One electron on the bare nuclei of C₃H₃F₃O (SMILES O/C=C\C(F)(F)F)

The 10 nuclei of C₃H₃F₃O are fixed by this idealized Z-matrix, in bohr and degrees:
O1
C2 O1 2.6
C3 C2 2.55 O1 126
C4 C3 2.8 C2 128 O1 0
F5 C4 2.55 C3 112 C2 −120
F6 C4 2.55 C3 112 C2 0
F7 C4 2.55 C3 112 C2 120
H8 O1 1.85 C2 110 C3 0
H9 C2 2.05 O1 111 H8 180
H10 C3 2.05 C2 118 O1 180
One nonrelativistic electron in ℝ³ has H = −½Δ − Σ Zᵢ/rᵢ in atomic units. We enclose the deepest levels of this ion, C₃H₃F₃O⁵⁵⁺.

Bounds are rounded outwards (lower ones down, upper ones up). Percentages come from the printed numbers.

Near a nucleus Z, the other 9 attract by Φ + U₁ + U₂ + …, where the multipole Uₗ has the angular mean square (Mₗrˡ)²/(2l+1), so M₁ is the field. Its 1s level should be near e = −Z²/2 − Φ. Distances are shown rounded, but all sums use them unrounded.
O1: Φ = 6/2.6 + 6/4.59 + 6/5.80 + 2×9/7.60 + 9/5.08 + 1/1.85 + 1/3.84 + 1/6.38 ≈ 9.744, so e ≈ −41.744. The fields, 0.89 from C2, 0.35 from F6, 0.29 from H8, 0.28 from C3 and 5 more, combine to M₁ = 1.83; M₂ = 0.390 and M₃ = 0.185.
F5 and F7: Φ = 8/7.60 + 6/6.54 + 6/4.44 + 6/2.55 + 2×9/4.10 + 1/6.76 + 1/8.22 + 1/5.07 ≈ 10.537, so e ≈ −51.037. The fields at F5, 0.92 from C4, 0.54 from F6, 0.54 from F7, 0.30 from C3 and 5 more, combine to M₁ = 2.30; M₂ = 0.538 and M₃ = 0.150.
F6: Φ = 8/5.08 + 6/5.34 + 6/4.44 + 6/2.55 + 2×9/4.10 + 1/3.58 + 1/7.39 + 1/6.25 ≈ 11.374, so e ≈ −51.874. The fields, 0.92 from C4, 0.54 from F5, 0.54 from F7, 0.31 from O1 and 5 more, combine to M₁ = 2.16; M₂ = 0.484 and M₃ = 0.155.

Cutting space into disjoint balls and their exterior, with Neumann conditions, lowers every level. For a nucleus alone in a ball of radius d, the slopes of hydrogen's regular s and p solutions at Zd give floors, in units of Z²: F (d = 1) has its first two levels above −0.501×81 and −0.149×81; O (d = 0.9) has its first two levels above −0.501×64 and −0.167×64; C (d = 0.7) has no level under −0.522×36; H (d = 0.5) has no level under −3.056. In C4's ball the others attract by at most Σ Z/(distance − 0.7) ≈ 8/5.10 + 6/4.11 + 6/2.1 + 3×9/1.85 + 1/4.28 + 1/5.97 + 1/3.39, which rounds up to 21.2. The exterior's potential is harmonic, so it is lowest on some ball's surface. For each ball, here are that attraction, the floors under its first two levels, and the floor under the potential on its surface.
ball | others | first | second | surface
O1 | 12.8 | −44.9 | −23.5 | −21.7
C2 | 15.4 | −34.2 | – | −24.0
C3 | 16.7 | −35.5 | – | −25.3
C4 | 21.2 | −40.0 | – | −29.8
F5, F7 | 14.3 | −54.9 | −26.4 | −23.3
F6 | 15.6 | −56.2 | −27.7 | −24.6
H8 (the worst H) | 16.8 | −19.9 | – | −18.8
So at most 4 levels lie under ρ = −40, set by C4's first level, and the ground energy is at least −56.2, against −1568 for the united atom. The balls tried give no ρ a full hartree above the 1s levels of C, so those aren't enclosed.

With that count, Temple's lower bound lies about σ²/(−40 − e) under the energy of a trial function with variance σ². A plain 1s has σ² ≈ M₁²/Z² + 9M₂²/2Z⁴ + 45M₃²/Z⁶. The factor 1 + Σ Uₗ(1/(lZ²) + r/((l+1)Z)), over l ≤ L, cancels those multipoles and gains about 9M₁²/4Z⁴ + 15M₂²/2Z⁶ + 525M₃²/8Z⁸.
O1: σ² ≈ 1.83²/64 + 0.390²/910 + 0.185²/5825 ≈ 0.052, and with every remainder bounded it is at most 0.053, costing 0.053/1.74 = 0.030. Polarizing gains 0.0018 + 4.4×10⁻⁶ + 1.3×10⁻⁷, and leaves σ² ≤ 0.00026, 3.4×10⁻⁵, 2.7×10⁻⁵ for L = 1, 2, 3.
F5 and F7: σ² ≈ 2.30²/81 + 0.538²/1458 + 0.150²/11810 ≈ 0.066, and with every remainder bounded it is at most 0.066, costing 0.066/11.0 = 0.0060. Polarizing gains 0.0018 + 4.1×10⁻⁶ + 3.4×10⁻⁸, and leaves σ² ≤ 0.00032, 2.8×10⁻⁵, 2.5×10⁻⁵ for L = 1, 2, 3.
F6: σ² ≈ 2.16²/81 + 0.484²/1458 + 0.155²/11810 ≈ 0.058, and with every remainder bounded it is at most 0.058, costing 0.058/11.9 = 0.0049. Polarizing gains 0.0016 + 3.3×10⁻⁶ + 3.7×10⁻⁸, and leaves σ² ≤ 0.00025, 2.3×10⁻⁵, 2.0×10⁻⁵ for L = 1, 2, 3.

Lehmann's method treats the 4 functions together: if (H−λ)(H−ρ) is negative on the span of m of them, m levels lie between λ and ρ. Terms between sites are bounded by Cauchy–Schwarz. This and Ritz's upper bounds take 0.4 s of interval arithmetic. The table has each level's enclosure without polarization, its widths before rounding as L grows, and the best enclosure.
level | near | L=0 | widths at L=1, 2, 3 | best | width/Φ
1 | F6 | [−51.8785, −51.8735] | 2×10⁻⁵, 2×10⁻⁶, 1×10⁻⁶ | [−51.875178, −51.875176] | 2×10⁻⁵%
2 | F5/F7 | [−51.0432, −51.0371] | 3×10⁻⁵, 2×10⁻⁶, 2×10⁻⁶ | [−51.039014, −51.039011] | 3×10⁻⁵%
3 | F5/F7 | [−51.0432, −51.0371] | 3×10⁻⁵, 2×10⁻⁶, 2×10⁻⁶ | [−51.039014, −51.039011] | 3×10⁻⁵%
4 | O1 | [−41.775, −41.744] | 0.0001, 2×10⁻⁵, 1×10⁻⁵ | [−41.74624, −41.74622] | 0.0002%

F5 and F7, 4.10 apart, have an element of H − e of at most 2×10⁻⁹ between their functions. Levels 2 and 3 aren't resolved, and differ by at most 3.0×10⁻⁶. The F levels spread over at least 0.836, from F6 up to F5/F7. To more digits O1's e is in [−41.7443809, −41.7443808], so level 4 lies between 0.00183 and 0.00186 below it. The balls' −56.2 was 8.3% too low.